Sturmian bounds for H₆⁵⁺ as a piece of the triangular lattice

Nuclei 1–6, each of charge 1, are fixed in the xy plane at (0,0), (1,1), (3,1), (4,0), (4,2) and (5,1), with x in units of 0.5 and y in units of 0.5√3. An electron in ℝ³, at distances r₁, …, r₆ from them, has H = −½Δ − 1/r₁ − … − 1/r₆ in atomic units. We enclose its ground energy E.

Bounds are rounded outwards (lower ones down, upper ones up), and the ratios Mv/v up for E's lower bound and down for its upper one. Gaps and percentages of −E come from the printed bounds.

The point group is Cs, and no two sites are equivalent. The table gives the distances Rᵢⱼ, the potential of the other charges Zⱼ, and ⟨H⟩ (rounded up) in each nucleus's own 1s orbital. Distances, overlaps and matrices are shown rounded, but used unrounded.
site | to 1 | to 2 | to 3 | to 4 | to 5 | to 6 | Σ Zⱼ/Rᵢⱼ | 1s energy
1 | 0 | 1 | 1.73 | 2 | 2.65 | 2.65 | 2.83 | −2.97
2 | 1 | 0 | 1 | 1.73 | 1.73 | 2 | 3.65 | −3.48
3 | 1.73 | 1 | 0 | 1 | 1 | 1 | 4.58 | −3.94
4 | 2 | 1.73 | 1 | 0 | 1.73 | 1 | 3.65 | −3.48
5 | 2.65 | 1.73 | 1 | 1.73 | 0 | 1 | 3.53 | −3.38
6 | 2.65 | 2 | 1 | 1 | 1 | 0 | 3.88 | −3.53
Site 3 gives E ≤ −3.94, and merging all 6 units of charge gives E ≥ −18.

In the inner product of −½Δ + k²/2, k/rᵢ = Σₙ Pᵢₙ/n, where Pᵢₙ projects on the n² Sturmians of shell n about site i (hydrogen orbitals, all with exponent k). So H ≥ −k²/2 exactly when K = Σ ZᵢPᵢₙ/n is at most k (Birman–Schwinger). Past shell N, replacing 1/n by 1/(N+1) raises K and gives a lower bound on E, while replacing it by 0 gives an upper bound. As Σₙ Pᵢₙ = 1, either leaves a finite matrix.

For N = 1, K ≤ 3 + ½Σ ZᵢPᵢ₁, and that sum's nonzero eigenvalues are those of Mᵢⱼ = S(Rᵢⱼ)Zⱼ, with the overlap S(R) = (1+kR)e^(−kR). For a positive v, the top one lies between the least and greatest (Mv)ᵢ/vᵢ (Collatz–Wielandt). At k = 3.7, S(1) = 0.116, S(1.73) = 0.012, S(2) = 0.0051 and S(2.65) = 0.00060. Here are M and a v:
M | 1 | 2 | 3 | 4 | 5 | 6 | v | Mv/v
1 | 1 | 0.116 | 0.012 | 0.005 | 0.001 | 0.001 | 1 | 1.283
2 | 0.116 | 1 | 0.116 | 0.012 | 0.012 | 0.005 | 2 | 1.265
3 | 0.012 | 0.116 | 1 | 0.116 | 0.116 | 0.116 | 3 | 1.353
4 | 0.005 | 0.012 | 0.116 | 1 | 0.012 | 0.116 | 2 | 1.376
5 | 0.001 | 0.012 | 0.116 | 0.012 | 1 | 0.116 | 2 | 1.374
6 | 0.001 | 0.005 | 0.116 | 0.116 | 0.116 | 1 | 3 | 1.275
So K ≤ 3 + 1.376/2 ≤ 3.7, and E ≥ −6.845.
For the upper bound, K ≥ Σ ZᵢPᵢ₁. At k = 2.1, S(1) = 0.380, S(1.73) = 0.122, S(2) = 0.078 and S(2.65) = 0.025. Here are M and a v:
M | 1 | 2 | 3 | 4 | 5 | 6 | v | Mv/v
1 | 1 | 0.380 | 0.122 | 0.078 | 0.025 | 0.025 | 3 | 2.223
2 | 0.380 | 1 | 0.380 | 0.122 | 0.122 | 0.078 | 5 | 2.237
3 | 0.122 | 0.380 | 1 | 0.380 | 0.380 | 0.380 | 8 | 2.184
4 | 0.078 | 0.122 | 0.380 | 1 | 0.122 | 0.380 | 6 | 2.211
5 | 0.025 | 0.122 | 0.380 | 0.122 | 1 | 0.380 | 6 | 2.185
6 | 0.025 | 0.078 | 0.380 | 0.380 | 0.380 | 1 | 7 | 2.151
So K reaches 2.151 ≥ 2.1, and E ≤ −2.205.

More shells, with k tuned, give these bounds in interval arithmetic. Only functions invariant under Cs are needed, as the ground state is positive.
N | functions | tail 6/(N+1) | lower | upper | gap/(−E) | time
1 | 6 | 3 | −6.73 | −2.30 | 94% | 50 ms
2 | 24 | 2 | −5.10 | −3.54 | 33% | 40 ms
3 | 60 | 3/2 | −4.82 | −4.28 | 11% | 40 ms
4 | 120 | 6/5 | −4.75 | −4.57 | 3.8% | 60 ms
6 | 336 | 6/7 | −4.723 | −4.690 | 0.70% | 0.1 s
8 | 720 | 2/3 | −4.718 | −4.705 | 0.28% | 0.4 s
11 | 1716 | 1/2 | −4.7152 | −4.7104 | 0.10% | 4.0 s
From N = 6 to 11 the gap falls like N^−3.2. The upper bound passes site 3's −3.94 by N = 3. An uncertified Ritz calculation in 294 Gaussians gives −4.7132.

A cut only misprices the weight beyond it. Here, uncertified, are the N = 11 trial state's weights ⟨Pᵢₙ⟩ in percent, the Gaussians' ⟨1/rᵢ⟩ = −∂E/∂Zᵢ, and the same derivative of the N = 2 lower bound.
site | n=1 | 2 | 3 | 4 | 5 | 6 | n>6 | ⟨1/rᵢ⟩ | at N=2
1 | 2.0 | 9.1 | 23.7 | 31.4 | 20.4 | 7.0 | 6.4 | 0.563 | 0.820
2 | 12.9 | 28.4 | 34.2 | 17.8 | 3.8 | 1.3 | 1.6 | 0.879 | 1.00
3 | 55.1 | 36.2 | 7.1 | 0.6 | 0.4 | 0.2 | 0.4 | 1.51 | 1.67
4 | 20.4 | 39.9 | 30.4 | 6.6 | 1.2 | 0.5 | 1.0 | 1.05 | 1.24
5 | 17.1 | 37.4 | 33.1 | 9.2 | 1.6 | 0.5 | 1.1 | 0.990 | 1.22
6 | 25.9 | 41.1 | 24.6 | 5.4 | 1.4 | 0.6 | 1.0 | 1.13 | 1.43
So ⟨−½Δ⟩ ≈ −4.713 + 0.563 + 0.879 + 1.51 + 1.05 + 0.990 + 1.13 ≈ 1.4. Cutting only some sites from 8 shells to 2 drops the lower bound from −4.718 to −4.896 for {1} (3.8% of −E), −4.777 for {2} (1.3%), −4.748 for {5} (0.64%), −4.741 for {4} (0.49%), −4.741 for {6} (0.49%) and −4.724 for {3} (0.13%).

Taking one nucleus away, with the others fixed, releases its repulsion less the rise in E:
removed | N | new E | repulsion lost | net energy released
1 | 12 | [−4.1851, −4.1823] | [2.8332, 2.8333] | [2.3003, 2.3080]
2 | 10 | [−3.9457, −3.9399] | [3.6547, 3.6548] | [2.879, 2.891]
3 | 10 | [−3.4058, −3.3996] | [4.5773, 4.5774] | [3.261, 3.273]
4 | 10 | [−3.7974, −3.7917] | [3.6547, 3.6548] | [2.731, 2.742]
5 | 10 | [−3.8495, −3.8443] | [3.5326, 3.5327] | [2.661, 2.672]
6 | 10 | [−3.7709, −3.7659] | [3.8779, 3.8780] | [2.9286, 2.9385]
Losing nucleus 3 provably releases most among these.